Mean-field theory and entanglement in the XY model in a field on a square

Each site has a spin ½ with Pauli matrices X, Y, Z, and a string is a product of these. Is the lowest energy of a product of single-site states also a lower bound on the lowest eigenvalue E₀?
  (a) H = 2X₁X₂ + 2X₁X₄ + 2X₂X₃ + 2X₃X₄ + Y₁Y₂ + Y₁Y₄ + Y₂Y₃ + Y₃Y₄ − Z₁ − Z₂ − Z₃ − Z₄
  (b) H = X₁X₂ + X₁X₄ + 2X₂X₃ + X₃X₄ + 2Y₁Y₂ + 2Y₁Y₄ + 2Y₂Y₃ + 2Y₃Y₄ − 2Z₁ − 2Z₂ − 2Z₃ − 2Z₄

Bounds are rounded outwards (lower ones down, upper ones up). Percentages come from the rounded numbers as printed.

(a) Such a product, with Bloch vectors (xᵢ, yᵢ, zᵢ), has the energy E = 2x₁x₂ + 2x₁x₄ + 2x₂x₃ + 2x₃x₄ + y₁y₂ + y₁y₄ + y₂y₃ + y₃y₄ − z₁ − z₂ − z₃ − z₄. Each vector has length at most 1, so with one Lagrange multiplier for each site,
  L = 4(x₁² + y₁² + z₁²) + 4(x₂² + y₂² + z₂²) + 4(x₃² + y₃² + z₃²) + 4(x₄² + y₄² + z₄²) ≤ 16,
and completing the squares gives
  2E + L + 1 = (1/4)(4z₁ − 1)² + (1/4)(4z₂ − 1)² + (1/4)(4z₃ − 1)² + (1/4)(4z₄ − 1)² + (2x₁ + x₂ + x₄)² + (x₂ + 2x₃ + x₄)² + 2(x₂ − x₄)² + (1/4)(4y₁ + y₂ + y₄)² + (1/4)(y₂ + 4y₃ + y₄)² + (1/14)(7y₂ − y₄)² + (24/7)y₄².
So every product of single-site states, and every mixture of them, has E ≥ −(16 + 1)/2 = −17/2 = −8.5.

Now allow entanglement, and take these blocks side by side (unnormalized, with Z = 1 on ↑):
  5|↑↑⟩ − 5|↑↓⟩ + 5|↓↑⟩ − 3|↓↓⟩ on sites 1 and 2, with ⟨X₁⟩ = 20/21, ⟨Y₁⟩ = ⟨Y₂⟩ = 0, ⟨Z₁⟩ = ⟨Z₂⟩ = 4/21, ⟨X₂⟩ = ⟨X₁X₂⟩ = −20/21, ⟨Y₁Y₂⟩ = −5/21
  5|↑↑⟩ − 5|↑↓⟩ + 5|↓↑⟩ − 3|↓↓⟩ on sites 3 and 4, with ⟨X₃⟩ = 20/21, ⟨Y₃⟩ = ⟨Y₄⟩ = 0, ⟨Z₃⟩ = ⟨Z₄⟩ = 4/21, ⟨X₄⟩ = ⟨X₃X₄⟩ = −20/21, ⟨Y₃Y₄⟩ = −5/21
A term's mean is the product of its parts' means in the blocks. This gives ⟨H⟩ = 2·(−20/21) + 2·(20/21)·(−20/21) + 2·(−20/21)·(20/21) + 2·(−20/21) − 5/21 − 5/21 − 4/21 − 4/21 − 4/21 − 4/21 = −3826/441 ≤ −8.6757. That is 2.1% deeper than the bound on products. So mean-field theory gives no lower bound, and every ground state is entangled.

On any set of mutually anticommuting strings P, Σ⟨P⟩² ≤ 1, because the operator Σ⟨P⟩P has the mean Σ⟨P⟩² and squares to that same number. These inequalities can be added with weights. The weighted sets
  1 × {X₂X₃, Y₁Y₂, Z₂}
  1 × {X₃X₄, Y₂Y₃, Z₃}
  1 × {X₁X₂, Y₁Y₄, Z₁}
  1 × {X₁X₄, Y₃Y₄, Z₄}
add up to ⟨X₁X₂⟩² + ⟨X₁X₄⟩² + ⟨X₂X₃⟩² + ⟨X₃X₄⟩² + ⟨Y₁Y₂⟩² + ⟨Y₁Y₄⟩² + ⟨Y₂Y₃⟩² + ⟨Y₃Y₄⟩² + ⟨Z₁⟩² + ⟨Z₂⟩² + ⟨Z₃⟩² + ⟨Z₄⟩² ≤ 4. By Cauchy–Schwarz, with each squared coupling divided by its coefficient in that sum,
  ⟨H⟩² ≤ 4·(4 + 4 + 4 + 4 + 1 + 1 + 1 + 1 + 1 + 1 + 1 + 1) = 96,
so all states have ⟨H⟩ ≥ −4√6 ≥ −9.7980.

Hence −9.7980 ≤ E₀ ≤ −8.6757, a gap of 13% of the trial energy's depth below the spectrum's mean (at 0). Numerically (uncertified) E₀ ≈ −9.0521, so the lower bound has 66% of the slack.

(b) Here E = x₁x₂ + x₁x₄ + 2x₂x₃ + x₃x₄ + 2y₁y₂ + 2y₁y₄ + 2y₂y₃ + 2y₃y₄ − 2z₁ − 2z₂ − 2z₃ − 2z₄. With
  L = 4(x₁² + y₁² + z₁²) + 4(x₂² + y₂² + z₂²) + 4(x₃² + y₃² + z₃²) + 4(x₄² + y₄² + z₄²) ≤ 16,
we have
  2E + L + 4 = (2z₁ − 1)² + (2z₂ − 1)² + (2z₃ − 1)² + (2z₄ − 1)² + (2y₁ + y₂ + y₄)² + (y₂ + 2y₃ + y₄)² + 2(y₂ − y₄)² + (1/4)(4x₁ + x₂ + x₄)² + (1/4)(2x₂ + 4x₃ + x₄)² + (1/44)(11x₂ − 3x₄)² + (145/44)x₄².
So every product of single-site states has E ≥ −(16 + 4)/2 = −10.

Now allow entanglement, and take these blocks side by side:
  3|↑↑⟩ + 2i|↑↓⟩ − 2i|↓↑⟩ + |↓↓⟩ on sites 1 and 4, with ⟨X₁⟩ = ⟨X₄⟩ = 0, ⟨Y₁⟩ = −8/9, ⟨Z₁⟩ = ⟨Z₄⟩ = 4/9, ⟨Y₄⟩ = 8/9, ⟨X₁X₄⟩ = −1/9, ⟨Y₁Y₄⟩ = −7/9
  4|↑↑⟩ − 3i|↑↓⟩ + 3i|↓↑⟩ + |↓↓⟩ on sites 2 and 3, with ⟨X₂⟩ = ⟨X₃⟩ = 0, ⟨Y₂⟩ = 6/7, ⟨Z₂⟩ = ⟨Z₃⟩ = 3/7, ⟨Y₃⟩ = −6/7, ⟨X₂X₃⟩ = −2/7, ⟨Y₂Y₃⟩ = −26/35
This gives ⟨H⟩ = −1/9 + 2·(−2/7) + 2·(−8/9)·(6/7) + 2·(−7/9) + 2·(−26/35) + 2·(−6/7)·(8/9) − 2·(4/9) − 2·(3/7) − 2·(3/7) − 2·(4/9) = −3233/315 ≤ −10.2634. That is 2.6% deeper than the bound on products, so the ground state is entangled.

The weighted sets
  1 × {X₂X₃, Y₁Y₂, Z₂}
  5 × {X₁X₂, Y₂Y₃, Z₂}
  5 × {X₁X₄, Y₁Y₂, Z₁}
  5 × {X₃X₄, Y₁Y₄, Z₄}
  6 × {X₂X₃, Y₃Y₄, Z₃}
add up to 5⟨X₁X₂⟩² + 5⟨X₁X₄⟩² + 7⟨X₂X₃⟩² + 5⟨X₃X₄⟩² + 6⟨Y₁Y₂⟩² + 5⟨Y₁Y₄⟩² + 5⟨Y₂Y₃⟩² + 6⟨Y₃Y₄⟩² + 5⟨Z₁⟩² + 6⟨Z₂⟩² + 6⟨Z₃⟩² + 5⟨Z₄⟩² ≤ 22. By Cauchy–Schwarz,
  ⟨H⟩² ≤ 22·(1/5 + 1/5 + 4/7 + 1/5 + 4/6 + 4/5 + 4/5 + 4/6 + 4/5 + 4/6 + 4/6 + 4/5) = 16258/105,
so all states have ⟨H⟩ ≥ −12.4434.

Hence −12.4434 ≤ E₀ ≤ −10.2634, a gap of 21% of the trial energy's depth below the spectrum's mean (at 0). Numerically E₀ ≈ −10.8456, so the lower bound has 73% of the slack.